Lower bounds from spin-reflection positivity for a 2×7 ladder in the attractive Hubbard model

The 14 sites have one orbital each, and the 19 bonds are 1–2–…–7, 8–9–…–14, 1–8, 2–9, 3–10, 4–11, 5–12, 6–13 and 7–14. The Hamiltonian is H = −t Σ hᵢⱼ + U Σ nᵢ↑nᵢ↓, where hᵢⱼ = Σσ (c†ᵢσ cⱼσ + h.c.) hops along a bond. Here t = 1 and U = −1, so energies are in units of t.

E(N) is the lowest energy of this finite lattice model with N electrons. We certify E(4) and its even neighbours.

Bounds are rounded outwards (lower ones down, upper ones up), unless marked ≈. Differences and percentages come from the printed numbers, and errors marked < are rounded up.

Every multiplet of 4 electrons has a state with two of each spin. Its amplitudes form a 91×91 matrix W, indexed by the up and down occupations a and b. H acts as L(W) = TW + WT + D∘W, where T is the one-body operator for two spinless fermions, ∘ multiplies entries and D(a, b) = −a·b. So D is minus a Gram matrix.

Replacing a Hermitian W by |W| can't raise that term and changes no other, so some lowest state has W₀ ⪰ 0 (Lieb). If W ≻ 0 and L(W) ⪰ eW, then E(4) tr(W₀W) = tr(W₀L(W)) ≥ e tr(W₀W). This matrix form of Barta's bound needs only 91×91 factorizations for 8,281 amplitudes. The one-electron levels are ±2.848, ±2.414, ±1.765, ±1, ±0.848, ±0.414 and ±0.235. W = 1 has L(W) = 2T − 2, so the lowest two give e ≈ 2×(−5.262) − 2 = −12.524. The best determinant found gives −10.83950 and a converged Lanczos vector −10.89350. Errors below are measured from the latter, as shares of the correlation energy between the two, 0.05400.

The matrix exp(−βT) is a number-projected BCS state, and multiplying its entries by exp(−gD), a Gutzwiller factor, keeps it positive. With tr W² = 1 and δ = 10⁻⁷ added to the diagonal, the largest e and the Rayleigh quotient bracket E(4) (a dash is below −100):

β | g = 0 | g = 0.05 | g = 0.1 | g = 0.2 | g = 0.3
0.3 | [−11.56, −6.8] | [−11.58, −6.7] | [−11.61, −6.5] | [−11.66, −6.2] | [−11.71, −5.9]
0.5 | [−11.28, −8.6] | [−11.31, −8.5] | [−11.33, −8.3] | [−11.38, −8.0] | [−11.43, −7.7]
0.7 | [−13.7, −9.6] | [−11.15, −9.5] | [−11.17, −9.4] | [−11.21, −9.1] | [−11.26, −8.9]
1.5 | [–, −10.67] | [−29, −10.67] | [−12.5, −10.67] | [−10.980, −10.62] | [−11.02, −10.53]
3 | [–, −10.834] | [−39, −10.855] | [−23, −10.869] | [−16.1, −10.869] | [−13.9, −10.828]
10 | [–, −10.836] | [–, −10.858] | [–, −10.873] | [–, −10.879] | [–, −10.847]

The best lower bound here, at β = 1.5 and g = 0.2, errs by 160%, and the best upper bound, at β = 10 and g = 0.2, by 27%. The latter state's own lower bound is worse than that of W = 1. Lanczos vectors grown from W = 1 needn't be positive, so δ is tuned for their lower bounds.

steps | least eigenvalue of W | δ | E(4) ≥ | error | E(4) ≤ | error
4 | −0.05 | 0.1 | −11.33 | 808% | −9.377 | >1000%
8 | −0.02 | 0.1 | −11.06 | 308% | −10.811 | 153%
12 | −0.003 | 0.1 | −11.05 | 290% | −10.8918 | 3.1%
16 | −5×10⁻⁵ | 0.001 | −10.915 | 40% | −10.89348 | 0.037%
24 | 2×10⁻⁶ | 3×10⁻⁵ | −10.89385 | 0.65% | −10.89350 | <0.02%

After 51 Lanczos steps, W's eigenvalues begin 0.992, 0.065, 0.047, 0.045 and 0.044. With δ = 10⁻⁷ it proves −10.89351 ≤ E(4) ≤ −10.89350, in 0.02 s. Other sectors go the same way.

N | size of W | free electrons | E(N) ≥ | E(N) ≤ | E(N) − E(N − 2)
2 | 14 | −5.696 | −5.8143 | −5.8142 | –
4 | 91 | −10.524 | −10.8936 | −10.8935 | [−5.0794, −5.0792]
6 | 364 | −14.054 | −14.8137 | −14.8136 | [−3.9202, −3.9200]
8 | 1001 | −16.054 | −17.3892 | −17.3891 | [−2.5756, −2.5754]

So at N = 4 the next pair costs 1.1590 to 1.1594 more than the last, against 1.298 for free electrons.